One electron on the bare nuclei of glyoxal

The 6 nuclei of C₂H₂O₂ are fixed by this idealized Z-matrix, in bohr and degrees:
O1
C2 O1 2.3
C3 C2 2.85 O1 120
O4 C3 2.3 C2 120 O1 180
H5 C2 2.1 O1 125 C3 180
H6 C3 2.1 C2 115 O1 0
One nonrelativistic electron in ℝ³ has H = −½Δ − Σ Zᵢ/rᵢ in atomic units. We enclose the deepest levels of this ion, C₂H₂O₂²⁹⁺.

Bounds are rounded outwards (lower ones down, upper ones up). Percentages come from the printed numbers.

Near a nucleus Z, the other 5 attract by Φ + U₁ + U₂ + …, where the multipole Uₗ has the angular mean square (Mₗrˡ)²/(2l+1), so M₁ is the field. Its 1s level should be near e = −Z²/2 − Φ. Distances are shown rounded, but all sums use them unrounded.
O1 and O4: Φ = 6/2.3 + 6/4.47 + 8/6.51 + 1/3.90 + 1/4.89 ≈ 5.641, so e ≈ −37.641. The fields at O1, 1.1 from C2, 0.30 from C3, 0.19 from O4, 0.066 from H5 and 1 more, combine to M₁ = 1.66; M₂ = 0.568 and M₃ = 0.222.
C2 and C3: Φ = 8/2.3 + 6/2.85 + 8/4.47 + 1/2.1 + 1/4.19 ≈ 8.088, so e ≈ −26.088. The fields at C2, 1.5 from O1, 0.74 from C3, 0.40 from O4, 0.23 from H5 and 1 more, combine to M₁ = 0.996; M₂ = 0.740 and M₃ = 0.362.

Cutting space into disjoint balls and their exterior, with Neumann conditions, lowers every level. For a nucleus alone in a ball of radius d, the slopes of hydrogen's regular s and p solutions at Zd give floors, in units of Z²: O (d = 1.1) has its first two levels above −0.501×64 and −0.151×64; C (d = 0.9) has its first two levels above −0.504×36 and −0.183×36; H (d = 0.6) has no level under −2.557. In C2's ball the others attract by at most Σ Z/(distance − 0.9) ≈ 8/1.4 + 6/1.95 + 8/3.57 + 1/1.2 + 1/3.29, which rounds up to 12.2. The exterior's potential is harmonic, so it is lowest on some ball's surface. For each ball, here are that attraction, the floors under its first two levels, and the floor under the potential on its surface.
ball | others | first | second | surface
O1, O4 | 8.9 | −41.0 | −18.6 | −16.2
C2, C3 | 12.2 | −30.4 | −18.8 | −18.9
H5 (the worst H) | 10.2 | −12.8 | – | −11.9
So at most 4 levels lie under ρ = −18.9, set by C2's surface, and the ground energy is at least −41, against −450 for the united atom.

With that count, Temple's lower bound lies about σ²/(−18.9 − e) under the energy of a trial function with variance σ². A plain 1s has σ² ≈ M₁²/Z² + 9M₂²/2Z⁴ + 45M₃²/Z⁶. The factor 1 + Σ Uₗ(1/(lZ²) + r/((l+1)Z)), over l ≤ L, cancels those multipoles and gains about 9M₁²/4Z⁴ + 15M₂²/2Z⁶ + 525M₃²/8Z⁸.
O1 and O4: σ² ≈ 1.66²/64 + 0.568²/910 + 0.222²/5825 ≈ 0.043, and with every remainder bounded it is at most 0.044, costing 0.044/18.7 = 0.0024. Polarizing gains 0.0015 + 9.2×10⁻⁶ + 1.9×10⁻⁷, and leaves σ² ≤ 0.00049, 3.2×10⁻⁵, 2.0×10⁻⁵ for L = 1, 2, 3.
C2 and C3: σ² ≈ 0.996²/36 + 0.740²/288 + 0.362²/1037 ≈ 0.030, and with every remainder bounded it is at most 0.030, costing 0.030/7.19 = 0.0042. Polarizing gains 0.0017 + 8.8×10⁻⁵ + 5.1×10⁻⁶, and leaves σ² ≤ 0.0023, 0.00025, 6.9×10⁻⁵ for L = 1, 2, 3.

Lehmann's method treats the 4 functions together: if (H−λ)(H−ρ) is negative on the span of m of them, m levels lie between λ and ρ. Terms between sites are bounded by Cauchy–Schwarz. This and Ritz's upper bounds take 0.3 s of interval arithmetic. The table has each level's enclosure without polarization, its widths before rounding as L grows, and the best enclosure.
level | near | L=0 | widths at L=1, 2, 3 | best | width/Φ
1 | O1/O4 | [−37.6432, −37.6408] | 3×10⁻⁵, 2×10⁻⁶, 9×10⁻⁷ | [−37.6423736, −37.6423726] | 2×10⁻⁵%
2 | O1/O4 | [−37.6432, −37.6408] | 3×10⁻⁵, 2×10⁻⁶, 9×10⁻⁷ | [−37.6423736, −37.6423726] | 2×10⁻⁵%
3 | C2/C3 | [−26.0933, −26.0884] | 0.001, 0.0009, 0.001 | [−26.0912, −26.0902] | 0.01%
4 | C2/C3 | [−26.0927, −26.0878] | 0.001, 0.0009, 0.001 | [−26.0903, −26.0894] | 0.01%

C2 and C3, 2.85 apart, have an element of H − e of at most 0.002 between their functions, which limits the widths more than σ² does. Levels 3 and 4 aren't resolved, and differ by at most 0.0018. The balls' −41 was 8.9% too low.